Frustrated array of π junctions at offset charge 1/2 on the checkerboard lattice: moment bootstrap

On the infinite checkerboard lattice (a square lattice with both diagonals in every second square), each site has a phase θ and an integer charge n = −i∂/∂θ. A site has 4 square bonds and 2 diagonal bonds. With ν = n − 1/2 and θ_ij = θ_i − θ_j,
H = ½ Σ ν_i² + (1/3) Σ_square cos θ_ij + (1/6) Σ_diagonal cos θ_ij.
Bound the ground-state energy per site, e.

Bounds and proved ranges are rounded outwards (lower ends down, upper ends up). Gaps come from the rounded bounds.

A first lower bound is an uncertainty relation. Let C + iS = −(1/3) Σ_square exp i(θ − θ_j) − (1/6) Σ_diagonal exp i(θ − θ_j) around a site, so that C² + S² ≤ 25/9. For A = ν − i(1/2)S, A†A ≥ 0 reads ν² ≥ ½C − ¼S². A site's energy is at least ½ν² − ½C ≥ (1/8)C² − ¼C − 25/72, so e ≥ −17/36. Using instead ν² ≥ 1/4 and C ≤ 5/3 gives −17/24.

Trial states give the upper bounds −0.0653 from a mean-field product with ⟨n⟩ = 0.50 and |⟨exp iθ⟩| = 0.70; −0.0760 from a product of clusters of 4 sites.

The bootstrap works with the moments of a large periodic lattice's ground state, which stays a ground state when averaged over the space group, complex conjugation, the global phase and (θ, ν) → (−θ, −ν). Let 1 be a neighbour of site 0 across a square bond and 2 be a neighbour across a diagonal bond, with a prime for another such neighbour, and average over the choices. Products are Weyl-ordered. Then
e = ½⟨ν²⟩ + (2/3)⟨cos(θ₀ − θ₁)⟩ + (1/6)⟨cos(θ₀ − θ₂)⟩.
Minimizing this under constraints that the ground state obeys gives a lower bound. For any operators O, the matrix ⟨O†O′⟩ is positive (positivity), and ⟨[H, O]⟩ = 0 (stationarity). As no O can lower the energy, the matrix G(O, O′) = ½⟨O†[H, O′] + O′†[H, O]⟩ is positive too (stability). For example,
⟨[H, ν₀ exp i(θ₀ − θ₁)]⟩ = 1/6 + ½⟨cos(θ₁ − θ₁′)⟩ + (1/6)⟨cos(θ₁ − θ₂)⟩ − ⟨ν₀ν₁ cos(θ₀ − θ₁)⟩ + ⟨ν₀² cos(θ₀ − θ₁)⟩ − (1/6)⟨cos(2θ₀ − 2θ₁)⟩ − ½⟨cos(2θ₀ − θ₁ − θ₁′)⟩ − (1/6)⟨cos(2θ₀ − θ₁ − θ₂)⟩ = 0
⟨[H, ν₀ exp i(θ₀ − θ₂)]⟩ = 1/12 + (2/3)⟨cos(θ₁ − θ₂)⟩ + (1/12)⟨cos(θ₂ − θ₂′)⟩ − ⟨ν₀ν₂ cos(θ₀ − θ₂)⟩ + ⟨ν₀² cos(θ₀ − θ₂)⟩ − (1/12)⟨cos(2θ₀ − 2θ₂)⟩ − (2/3)⟨cos(2θ₀ − θ₁ − θ₂)⟩ − (1/12)⟨cos(2θ₀ − θ₂ − θ₂′)⟩ = 0
G(ν, ν) = −(2/3)⟨cos(θ₀ − θ₁)⟩ − (1/6)⟨cos(θ₀ − θ₂)⟩
G(exp(iθ), exp(iθ)) = 1/2
G(ν exp(iθ), ν exp(iθ)) = 1/8 + (3/2)⟨ν²⟩ − (2/3)⟨cos(θ₀ − θ₁)⟩ − (1/6)⟨cos(θ₀ − θ₂)⟩
G(exp(iθ), ν exp(iθ)) = 1/4 + ⟨ν²⟩

The first rung is positivity for the operators 1, ν₀, and ν_j and exp ±iθ_0j for the 6 neighbours j of site 0. Later rungs add stationarity and stability, which grow with the moments in use, and these groups of operators (not counting any that the first rung has):
phases (23 operators): exp iθ within two steps
two-step (62 operators): exp iθ_ik for two-step paths ijk that contain site 0
doubles (12 operators): exp 2iθ_ij on bonds at site 0
kicks (38 operators): exp iθ_i times 1, ν_i, ν_j or exp iθ_ij on the same bonds
currents (24 operators): ν_i exp ±iθ_ij there
integers: ⟨O†N(N − 1)O′⟩ is positive for phase factors O, as N = n₀ or n₀ + n_j is a whole number
Each dual certificate is checked in interval arithmetic. Its residual is controlled by a priori bounds from ⟨ν²⟩ ≤ 2.0, which holds because e is at most the energy of n = 0.

Each row keeps the earlier constraints. Where there was a choice, the first column shows the gap that each candidate would leave, and the best was taken. Gaps to −0.0760 are relative to the best trial state's gain over the state n = 0, which is 1/8 + 0.0760 = 0.2010.
gap if added | added | moments | largest matrix | e ≥ | gap | seconds (other candidates excluded)
– | first rung | 21 | 20 | −0.1891 | 56% | 0.01
phases 56%, two-step 46%, doubles 45%, kicks 34%, currents 34%, integers 54%, stationarity 56%, stability 56% | kicks | 72 | 38 | −0.1447 | 34% | 0.03
phases 32%, two-step 34%, doubles 34%, currents 34%, integers 31%, stationarity 33%, stability 34% | integers | 185 | 38 | −0.1387 | 31% | 0.04
phases 29%, two-step 30%, doubles 31%, currents 25%, stationarity 29%, stability 30% | currents | 191 | 44 | −0.1267 | 25% | 0.07
phases 22%, two-step 20%, doubles 25%, stationarity 25%, stability 25% | two-step | 1043 | 106 | −0.1155 | 20% | 0.7
phases 20%, doubles 19%, stationarity 19%, stability 19% | doubles | 1115 | 118 | −0.1147 | 19% | 0.9
phases 19%, stationarity 19%, stability 19% | stationarity | 1115 | 118 | −0.1135 | 19% | 1
phases 19%, stability 18% | stability | 1573 | 118 | −0.1127 | 18% | 5
– | phases | 1713 | 118 | −0.1127 | 18% | 6
The last rung has 109 stationarity equations. Its gap is 26% without integers, 23% without currents, 21% without two-step, 19% without stationarity, 19% without doubles, 19% without stability and still 18% without kicks or without phases.

Some optimal moments of the first and last rungs follow. They are uncertified, and quantities at an optimum use their unrounded values. Extremizing a moment on the last rung, with the energy held below the best trial state's, proves a range for it. A dash marks a first-rung moment that isn't in e, or a range that wasn't calculated.
moment | first rung | last rung | proved range
⟨ν²⟩ | 0.19 | 0.34 | 0.27 to 0.47
⟨cos(θ₀ − θ₁)⟩ | −0.52 | −0.53 | −0.60 to −0.34
⟨cos(θ₀ − θ₂)⟩ | 0.37 | 0.44 | 0.06 to 0.56
⟨ν₀ν₁⟩ | – | −0.078 | –
⟨cos(2θ₀ − 2θ₁)⟩ | – | 0.078 | –
At the last optimum, G(exp(iθ), ν exp(iθ))² ≤ G(exp(iθ), exp(iθ)) G(ν exp(iθ), ν exp(iθ)) reads 0.587² ≤ 0.500 × 0.912. In all, −0.1127 ≤ e ≤ −0.0760. Fitted to the last rung's moments, the operator A ≈ ν₀ + 0.34i Σ_square sin θ_0j + 0.029i Σ_diagonal sin θ_0j + 0.088i Σ_square sin 2θ_0j − 0.017i Σ_diagonal sin 2θ_0j has ⟨A†A⟩ = 0.019 before rounding, against 0.34 for its first term alone, so its square is a nearly tight constraint.

With kicks, integers, currents, two-step and doubles added, at other Josephson couplings:
factor | e ≥ | trial state's e | ⟨ν²⟩
1/4 | 0.075 | 0.087 | 0.249 to 0.307
1/2 | 0.017 | 0.040 | 0.24 to 0.39
2 | −0.426 | −0.376 | 0.30 to 0.80
4 | −1.153 | −1.083 | 0.46 to 1.20